Entropy of a five-state model with exclusions on the square lattice

Each site of the infinite square lattice is in one of the states a, b, c, d, e. Nearest neighbours may not form the pairs ad, ae, bb, cc, cd, ce or ee, in either order. All allowed configurations have weight 1. Bound κ = lim Z^(1/N), where Z sums these weights on a rectangle of N sites with free boundaries. The entropy per site is ln κ.

Bounds are rounded outwards (lower ones down, upper ones up), and the gaps between them come from the printed numbers.

Let λₙ and μₙ be the growth factors of Z per row on an open strip and on a cylinder, with rows of n sites. Building Z column by column instead uses a matrix S that is symmetric, because the weights are mirror symmetric. Rayleigh's principle for S, with half of a strip as trial vector, gives κ^(n−m) ≥ λₙ/λₘ for odd m < n, and tr Sⁿ gives κⁿ ≤ μₙ for even n (Calkin–Wilf).

Each growth factor is the top eigenvalue of a transfer matrix T. Rows equivalent under spatial symmetry or exchanging a with d and c with e form one class, as do those joined by a slash, which continue alike. Entry (i, j) sums the weights of all rows of class j that can follow one of class i. Rows that are forbidden, or that nothing can follow, are left out.

Strip of 1, on a, b, c: T = [1 1 1; 2 0 2; 1 1 0] has the characteristic factor x³ − x² − 5x − 2, so λ₁ ≈ 2.9354.
Strip of 2, on aa/ab, ac, bc: T = [3 2 2; 3 1 1; 3 1 2] has the characteristic factor x³ − 6x² − 2x + 3, so λ₂ ≈ 6.2434. Closing it changes nothing, so μ₂ = λ₂.
Strip of 3, on aaa, aab, aac, aba, abc, abd, abe, aca, acb, bab, bac, bcb, cac, cbc, cbe: T = [1 2 2 1 2 0 0 1 2 1 2 1 1 1 0; 1 1 2 1 2 1 2 1 1 0 1 0 1 1 1; 1 2 1 1 1 0 0 1 2 1 1 1 0 0 0; 1 2 2 0 0 0 0 1 2 2 2 2 1 0 0; 1 2 1 0 0 0 0 1 2 2 1 2 0 0 0; 0 2 0 0 0 0 0 0 2 2 2 2 0 0 0; 0 2 0 0 0 0 0 0 2 2 1 2 0 0 0; 1 2 2 1 2 0 0 0 0 1 2 0 1 1 0; 1 1 2 1 2 1 2 0 0 0 1 0 1 1 1; 1 0 2 2 4 2 4 1 0 0 0 0 1 2 2; 1 1 1 1 1 1 1 1 1 0 1 0 0 0 0; 1 0 2 2 4 2 4 0 0 0 0 0 1 2 2; 1 2 0 1 0 0 0 1 2 1 0 1 0 0 0; 1 2 0 0 0 0 0 1 2 2 0 2 0 0 0; 0 2 0 0 0 0 0 0 2 2 0 2 0 0 0] maps (53, 46, 40, 49, 42, 34, 32, 40, 40, 59, 30, 56, 32, 37, 30) to (722, 619, 541, 667, 565, 462, 432, 546, 539, 801, 406, 761, 429, 495, 402), so 495/37 ≤ λ₃ ≤ 546/40. Numerically, λ₃ ≈ 13.524.
Cylinder of 3, on aaa, aab, aac, abc: T = [1 3 3 6; 1 2 3 4; 1 3 2 4; 1 2 2 3] has the characteristic factor x³ − 9x² − 5x + 1, so μ₃ ≈ 9.5145.
Cylinder of 4, on aaaa, aaab, aaac, aabc, abab, abac, abcb, abdb, abeb, acac, acbc, bcbc, bcbe: T = [1 4 4 8 2 4 4 0 0 2 4 2 0; 1 3 4 6 1 3 2 1 2 2 3 1 1; 1 4 3 6 2 3 3 0 0 1 2 1 0; 1 3 3 5 1 2 2 1 2 1 2 1 1; 1 2 4 4 2 2 4 2 4 2 2 2 2; 1 3 3 4 1 3 1 1 1 1 1 0 0; 1 2 3 4 2 1 4 2 4 1 2 2 2; 0 2 0 4 2 2 4 2 4 0 2 2 2; 0 2 0 4 2 1 4 2 4 0 2 2 2; 1 4 2 4 2 2 2 0 0 1 2 1 0; 1 3 2 4 1 1 2 1 2 1 2 1 1; 1 2 2 4 2 0 4 2 4 1 2 2 2; 0 2 0 4 2 0 4 2 4 0 2 2 2] maps (53, 45, 40, 38, 51, 30, 47, 40, 39, 33, 34, 44, 38) to (1397, 1179, 1059, 1004, 1339, 794, 1236, 1060, 1030, 866, 896, 1166, 1000), so 1179/45 ≤ μ₄ ≤ 1166/44. Numerically, μ₄ ≈ 26.365.

Each eigenvalue lies between a Rayleigh quotient and the largest ratio (Tv)ᵢ/vᵢ of a positive vector (Collatz–Wielandt), and what follows uses those enclosures unrounded, or the exact values. The table takes the best m, and gives the least gap so far in ln κ over the entropy, Δ ≈ 0.79 per site. The times at n = 3 and 5 include finding μₙ.
n | m | κ ≥ | κ ≤ | gap/Δ | time
2 | 1 | 2.1269 | 2.4987 | 20% | <0.01 s
3 | 1 | 2.1464 | – | 19% | 0.01 s
4 | 3 | 2.1777 | 2.2660 | 5.0% | 0.02 s
5 | 3 | 2.1807 | – | 4.9% | 0.1 s
6 | 5 | 2.1870 | 2.2263 | 2.3% | 0.6 s
7 | 5 | 2.1880 | – | 2.2% | 0.8 s
8 | 7 | 2.1903 | 2.2126 | 1.3% | 20 s

Parity matters here: μ₃^(1/3) = 2.119 is below κ. The trial vector may also weight the states a, b, c, d, e along each side of the strip: (5, 5, 4, 2, 2) lifts √(λ₃/λ₁) from 2.1464 to 2.1856, and (2, 2, 2, 0, 3) lifts √(λ₅/λ₃) from 2.1807 to 2.1941.

Altogether 2.1941 ≤ κ ≤ 2.2126, so 0.7857 ≤ ln κ ≤ 0.7942. With activities exp(∓0.5) for state b, μ₈ gives κ ≤ 1.9655 and κ ≤ 2.6930. By convexity, with κ ≥ 2.1941, its share ρ of the sites obeys 0.22 ≤ ρ ≤ 0.41.